Positive operators on three qubits: is AB + BA ≥ 0?

X, Y, Z are Pauli matrices, and a string is a product of them. Show that A and B are nonnegative, and decide whether AB + BA ≥ 0, as it would be for numbers.
  (a) A = 4 − 3X₁ − Z₁Z₃; B = 6 + 2X₁Z₂ − X₃ + 4Z₁X₃
  (b) A = 4 + X₁ − 3Z₁Z₃; B = 6 + 3X₁Z₂ + X₃ + 2Z₁X₃
  (c) A = 4 + X₁ − 3Z₁Z₃; B = 6 + X₁Z₂ − 2X₃ + 2Z₁X₃
  (d) A = 5 − 3X₁ − 4Z₁Z₃; B = 8 + X₁Z₂ − 4X₃ + 2Z₁X₃

Bounds are rounded outwards (lower ones down, upper ones up).

(a) A sum Σ aP of mutually anticommuting strings squares to Σ a², so it is at least −√(Σ a²). Splitting the terms into such groups,
  −3X₁ − Z₁Z₃ ≥ −√(9 + 1) = −√10
and A ≥ 4 − √10 ≥ 0.83. Likewise
  2X₁Z₂ + 4Z₁X₃ ≥ −√(4 + 16) = −2√5
  −X₃ ≥ −1
and B ≥ 5 − 2√5 ≥ 0.52. If A and B commuted, that would settle it. But AB − BA = 24iY₁X₃ − 4iY₁Z₂Z₃ + 2iZ₁Y₃ − 8iY₃.

Anticommuting pairs drop out of the symmetric product: AB + BA = 48 − 12Z₂ + 6X₁X₃ − 36X₁ − 12Z₁Z₃ + 16X₁Z₂ − 8X₃ + 32Z₁X₃. The question is whether M = AB + BA = 48 + 2H is nonnegative, where H = −6Z₂ + 3X₁X₃ − 18X₁ − 6Z₁Z₃ + 8X₁Z₂ − 4X₃ + 16Z₁X₃.

Take the state (unnormalized, with Z = 1 on ↑):
  |↑↑↓⟩ + 2|↓↑↑⟩ + 3|↓↑↓⟩ on sites 1, 2 and 3, with ⟨X₁⟩ = ⟨X₁Z₂⟩ = 3/7, ⟨Z₂⟩ = 1, ⟨X₃⟩ = 6/7, ⟨X₁X₃⟩ = ⟨Z₁Z₃⟩ = 2/7, ⟨Z₁X₃⟩ = −6/7
This gives ⟨H⟩ = −6 + 3·(2/7) − 18·(3/7) − 6·(2/7) + 8·(3/7) − 4·(6/7) + 16·(−6/7) = −198/7 ≤ −28.2857. Then ⟨M⟩ = 48 + 2·(−198/7) = −60/7 ≤ −8.5714, so the inequality is false. M's least eigenvalue (uncertified) is about −8.698.

(b) Grouping the terms,
  X₁ − 3Z₁Z₃ ≥ −√(1 + 9) = −√10
and A ≥ 4 − √10 ≥ 0.83. Likewise
  3X₁Z₂ + 2Z₁X₃ ≥ −√(9 + 4) = −√13
  X₃ ≥ −1
and B ≥ 5 − √13 ≥ 1.39. But AB − BA = −4iY₁X₃ − 18iY₁Z₂Z₃ − 6iZ₁Y₃ − 12iY₃.

Now AB + BA = 48 + 6Z₂ + 2X₁X₃ + 12X₁ − 36Z₁Z₃ + 24X₁Z₂ + 8X₃ + 16Z₁X₃. The question is whether M = AB + BA = 48 + 2H is nonnegative, where H = 3Z₂ + X₁X₃ + 6X₁ − 18Z₁Z₃ + 12X₁Z₂ + 4X₃ + 8Z₁X₃.

Take the state:
  6|↑↓↑⟩ − 2|↑↓↓⟩ + |↓↓↑⟩ − 3|↓↓↓⟩ on sites 1, 2 and 3, with ⟨X₁⟩ = 12/25, ⟨Z₂⟩ = −1, ⟨X₃⟩ = −3/5, ⟨X₁Z₂⟩ = −12/25, ⟨X₁X₃⟩ = −4/5, ⟨Z₁X₃⟩ = −9/25, ⟨Z₁Z₃⟩ = 4/5
This gives ⟨H⟩ = 3·(−1) − 4/5 + 6·(12/25) − 18·(4/5) + 12·(−12/25) + 4·(−3/5) + 8·(−9/25) = −26.36. Then ⟨M⟩ = 48 + 2·(−26.36) = −4.72, so the inequality is false. M's least eigenvalue is about −5.008.

(c) Grouping the terms,
  X₁ − 3Z₁Z₃ ≥ −√(1 + 9) = −√10
and A ≥ 4 − √10 ≥ 0.83. Likewise
  X₁Z₂ + 2Z₁X₃ ≥ −√(1 + 4) = −√5
  −2X₃ ≥ −2
and B ≥ 4 − √5 ≥ 1.76. But AB − BA = −4iY₁X₃ − 6iY₁Z₂Z₃ + 12iZ₁Y₃ − 12iY₃.

Now AB + BA = 48 + 2Z₂ − 4X₁X₃ + 12X₁ − 36Z₁Z₃ + 8X₁Z₂ − 16X₃ + 16Z₁X₃. The question is whether M = AB + BA = 48 + 2H is nonnegative, where H = Z₂ − 2X₁X₃ + 6X₁ − 18Z₁Z₃ + 4X₁Z₂ − 8X₃ + 8Z₁X₃.

Take the state:
  |↑↓↑⟩ + 2|↓↓↑⟩ + 5|↓↓↓⟩ on sites 1, 2 and 3, with ⟨X₁⟩ = 2/15, ⟨Z₂⟩ = −1, ⟨X₃⟩ = 2/3, ⟨X₁Z₂⟩ = −2/15, ⟨X₁X₃⟩ = 1/3, ⟨Z₁X₃⟩ = −2/3, ⟨Z₁Z₃⟩ = 11/15
This gives ⟨H⟩ = −1 − 2·(1/3) + 6·(2/15) − 18·(11/15) + 4·(−2/15) − 8·(2/3) + 8·(−2/3) = −379/15 ≤ −25.2666. Then ⟨M⟩ = 48 + 2·(−379/15) = −38/15 ≤ −2.5333, so the inequality is false. M's least eigenvalue is about −2.666.

(d) Grouping the terms,
  −3X₁ − 4Z₁Z₃ ≥ −√(9 + 16) = −5
and A ≥ 0. Likewise
  X₁Z₂ + 2Z₁X₃ ≥ −√(1 + 4) = −√5
  −4X₃ ≥ −4
and B ≥ 4 − √5 ≥ 1.76. But AB − BA = 12iY₁X₃ − 8iY₁Z₂Z₃ + 32iZ₁Y₃ − 16iY₃.

Now AB + BA = 80 − 6Z₂ + 24X₁X₃ − 48X₁ − 64Z₁Z₃ + 10X₁Z₂ − 40X₃ + 20Z₁X₃. The question is whether M = AB + BA = 80 + 2H is nonnegative, where H = −3Z₂ + 12X₁X₃ − 24X₁ − 32Z₁Z₃ + 5X₁Z₂ − 20X₃ + 10Z₁X₃.

Take the state:
  2|↑↑↑⟩ − |↑↑↓⟩ − 2|↓↑↑⟩ − 7|↓↑↓⟩ on sites 1, 2 and 3, with ⟨X₁⟩ = ⟨X₁Z₂⟩ = 3/29, ⟨Z₂⟩ = 1, ⟨X₃⟩ = 12/29, ⟨X₁X₃⟩ = −12/29, ⟨Z₁X₃⟩ = −16/29, ⟨Z₁Z₃⟩ = 24/29
This gives ⟨H⟩ = −3 + 12·(−12/29) − 24·(3/29) − 32·(24/29) + 5·(3/29) − 20·(12/29) + 10·(−16/29) = −1456/29 ≤ −50.2068. Then ⟨M⟩ = 80 + 2·(−1456/29) = −592/29 ≤ −20.4137, so the inequality is false. M's least eigenvalue is about −20.517.